Counting the bound states of a charge with two screening lengths

In the continuum in three dimensions, H = −½∇² + V(r) in atomic units, with V(r) = −(30e^(−r) + 2e^(−10r))/r. For E = 0, −10 and −60, limit the number N(ℓ) of levels below E with angular momentum ℓ, and the total Σ(2ℓ + 1)N(ℓ).

Limits and their constants are rounded outwards to the digits shown (lower ones down, upper ones up), before being turned into whole counts. The tables' limits and the percentages come from the printed numbers.

In t = ln r, N(ℓ) counts the levels of −d²/dt² − q below −λ², where λ = ℓ + ½ and q = r²(E − V)/0.5. At E = 0, q = 4r(15 + e^(−9r))e^(−r), which peaks at r ≈ 1.0. As q ≤ 22.08 ≤ 5.5², only ℓ ≤ 4 can count (Hardy). Each nodal interval needs its own share of ∫q₊^p dt, where q₊ = max(q, 0) (Bargmann for p = 1, otherwise Glaser–Martin–Grosse–Thirring):
∫q₊ dt = 60.4, times 1/2, gives N ≤ 30.20/λ
∫q₊² dt = 2734621/3025 ≈ 904.01, times 3/16, gives N ≤ 169.6/λ³
∫q₊⁴ dt ≈ 304480, times 945/8192, gives N ≤ 35130/λ⁷
∫√q₊ dt ≈ 19.563, times 2/π, gives N ≤ 12.46, as V is monotonic (Calogero–Cohn)
Solvable wells in t, with y ∝ r^b, give both limits. Morse's c + A(2y − y²) has ⌈(√A − √(λ² − c))/|b| − ½⌉ levels. Pöschl and Teller's c + Ay/(1 + y)² has ⌈(√(A + b²/4) − 2√(λ² − c))/b − ½⌉ levels. A negative count means none. Interval arithmetic proves:
(a) Aimed at ℓ = 3, y = √r allows q ≥ −20.22 + 42(2y − y²), so N ≥ ⌈12.461 − 2√(λ² + 20.22)⌉.
(b) Aimed at ℓ = 0, y = (r/1.2)^(3/4) allows q ≥ −0.74 + 21(2y − y²), so N ≥ ⌈5.610 − 4√(λ² + 0.74)/3⌉.
(c) Aimed at ℓ = 3, y = (r/0.92)² allows q ≤ 8.23 + 60y/(1 + y)², so N ≤ ⌈3.406 − √(λ² − 8.23)⌉ for λ² > 8.23.
(d) Aimed at ℓ = 0, y = (r/0.68)^(5/4) allows q ≤ 0.11 + 104y/(1 + y)², so N ≤ ⌈7.674 − 8√(λ² − 0.11)/5⌉.
The table has the three integral limits that depend on λ, which are to be rounded down, and the lettered ones, which are to be rounded up. Then come the range that all the limits prove, Calogero and Cohn's included, and the true N from a validated node count.
ℓ | p=1 | p=2 | p=4 | (a) | (b) | (c) | (d) | proved | N
0 | 60.4 | 1360 | 4500000 | 3.41 | 4.28 | none | 7.08 | 5–8 | 6
1 | 20.2 | 50.3 | 2060 | 2.98 | 3.30 | none | 5.34 | 4–6 | 4
2 | 12.1 | 10.9 | 57.6 | 2.17 | 2.08 | none | 3.71 | 3–4 | 3
3 | 8.63 | 3.96 | 5.47 | 1.06 | 0.80 | 1.41 | 2.10 | 2 | 2
4 | 6.72 | 1.87 | 0.95 | −0.27 | −0.50 | −0.06 | 0.50 | 0 | 0
The total, 47, is bracketed by 5 + 12 + 15 + 14 = 46 and 8 + 18 + 20 + 14 = 60. For ℓ ≤ 4, Bargmann alone allows 290, and all the integrals 119. Numerically, as λ rises from ½, N drops at λ ≈ 0.667, 1.440, 2.188, 2.920, 3.641 and 4.354. These have Σλ ≈ 15.210 and Σλ³ ≈ 169.46, which are 50% and 99.9% of their Lieb–Thirring limits, 30.20 and 169.6.

At E = −10, q = 4r(−5r + 15e^(−r) + e^(−10r)), which peaks at r ≈ 0.48 and vanishes at 1.05. As q ≤ 13.23 ≤ 4.5², only ℓ ≤ 3 can count. The integrals are about 28.379, 252.91, 30527 and 12.070, so N ≤ 14.19/λ, 47.43/λ³, 3522/λ⁷ and 7.69.
(a) Aimed at ℓ = 0, y = r/0.48 allows q ≥ 13(2y − y²), so N ≥ ⌈3.105 − λ⌉.
(b) Aimed at ℓ = 2, y = (r/0.48)^(3/4) allows q ≤ 0.23 + 13(2y − y²), so N ≤ ⌈4.308 − 4√(λ² − 0.23)/3⌉.
(c) Aimed at ℓ = 0, y = (r/0.44)^(3/4) allows q ≤ 14(2y − y²), so N ≤ ⌈4.489 − 4λ/3⌉.
ℓ | p=1 | p=2 | p=4 | (a) | (b) | (c) | proved | N
0 | 28.4 | 380 | 451000 | 2.60 | 4.12 | 3.83 | 3–4 | 3
1 | 9.46 | 14.1 | 207 | 1.60 | 2.42 | 2.49 | 2–3 | 2
2 | 5.68 | 3.04 | 5.78 | 0.60 | 1.04 | 1.16 | 1–2 | 1
3 | 4.06 | 1.11 | 0.55 | −0.40 | −0.31 | −0.17 | 0 | 0
The total, 14, is bracketed by 3 + 6 + 5 = 14 and 4 + 9 + 10 = 23.

At E = −60, q = 4r(−30r + 15e^(−r) + e^(−10r)), which peaks at r ≈ 0.17 and vanishes at 0.352. As q ≤ 5.27 ≤ 2.5², only ℓ ≤ 1 can count. The integrals are about 10.757, 37.883, 721.03 and 7.3281, so N ≤ 5.379/λ, 7.104/λ³, 83.18/λ⁷ and 4.67.
(a) Aimed at ℓ = 0, y = r/0.17 allows q ≥ 5.2(2y − y²), so N ≥ ⌈1.780 − λ⌉.
(b) Aimed at ℓ = 1, y = r/0.2 allows q ≤ 0.86 + 4.7(2y − y²), so N ≤ ⌈1.668 − √(λ² − 0.86)⌉ for λ² > 0.86.
(c) Aimed at ℓ = 0, y = r/0.24 allows q ≤ 0.12 + 6.9(2y − y²), so N ≤ ⌈2.127 − √(λ² − 0.12)⌉.
ℓ | p=1 | p=2 | p=4 | (a) | (b) | (c) | proved | N
0 | 10.8 | 56.9 | 10700 | 1.28 | none | 1.77 | 2 | 2
1 | 3.59 | 2.11 | 4.87 | 0.28 | 0.49 | 0.67 | 1 | 1
The total is exactly 2 + 3 = 5.